Which solvable potential comes closest to a Woods–Saxon well?

In the continuum in three dimensions, H = −21∇² + V(r), in MeV and fm, with V(r) = −50/(1 + e^((r − 2)/0.5)). With n radial nodes, bound the level (n = 0, ℓ = 0) by pointwise comparison with solvable potentials. Errors, in brackets, are relative to the binding energy.

Bounds are rounded outwards (lower ones down, upper ones up). Errors and the gap come from the printed numbers.

Let U be V plus the centrifugal term. If U − W ≥ c everywhere, min–max puts each level above c plus W's level, and U − W ≤ c puts it below. Each c is proved in interval arithmetic, for rounded parameters. Only some of the forms tried are listed. On each side the last is the best, leaving aside any that barely improves on a simpler one. Errors are measured from the middle of the node count's interval.

For n = 0, ℓ = 0, U = −50/(1 + e^((r − 2)/0.5)), and a validated node count gives −17.16 < E < −17.15.
- The Coulomb form, W = 21[s(s − 1)/r² − b/r], has the level 21[−b²/(2n + 2s)²]. With s = 1 and b = 1.48: W = −31.08/r and U − W ≥ −16.28, tightest at r ≈ 1.4. Adding 21[−(1.48/2)²] ≈ −11.50 gives E ≥ −27.8 (62%).
- The Pöschl–Teller form, W = 21[α²s(s − 1)/sinh²(αr) − α²b(b + 1) sech²(αr)], has the level 21[−α²(b − s − 2n)²] if b > s + 2n. With α = 0.45, s = 1 and b = 3.16: W = −55.901664 sech²(0.45r) and U − W ≥ 0, tightest at r ≈ 1.5 and ∞. Adding 21[−(0.45·2.16)²] ≈ −19.84 gives E ≥ −19.9 (16%).
- From below, the search found no gain from moving s away from 1 in the Coulomb form.
- The oscillator form, W = 21[s(s − 1)/r² + b²r²], has the level 21[b(4n + 2s + 1)]. With s = 1 and b = 0.534: W = 5.988276r² and U − W ≤ −48.9, tightest at r ≈ 0.23 and 2.1. Adding 21[0.534·3] ≈ 33.64 gives E ≤ −15.2 (11%).
- Pseudoharmonic, with s = 1.01 and b = 0.544: W = 0.2121/r² + 6.214656r² and U − W ≤ −49.91, tightest at r ≈ 0.59 and 2.0. Adding 21[0.544·3.02] ≈ 34.50 gives E ≤ −15.4 (10%).
- Pöschl–Teller, with α = 0.25, s = 1.04 and b = 9.36: W = 0.0546/sinh²(0.25r) − 127.2726 sech²(0.25r) and U − W ≤ 75.17, tightest at r ≈ 0.74 and 2.2. Adding 21[−(0.25·8.32)²] ≈ −90.85 gives E ≤ −15.6 (9.1%).
The gap is 25%. This is how far the two best curves lie from U:
r | 0.43 | 0.9 | 1.6 | 2.4 | 3.6
probability inside r | 2% | 15% | 51% | 84% | 98%
Pöschl–Teller, below | 5.93 | 2.64 | 0.13 | 5.23 | 6.15
Pöschl–Teller, above | 1.99 | 0.20 | 1.09 | 0.24 | 15.21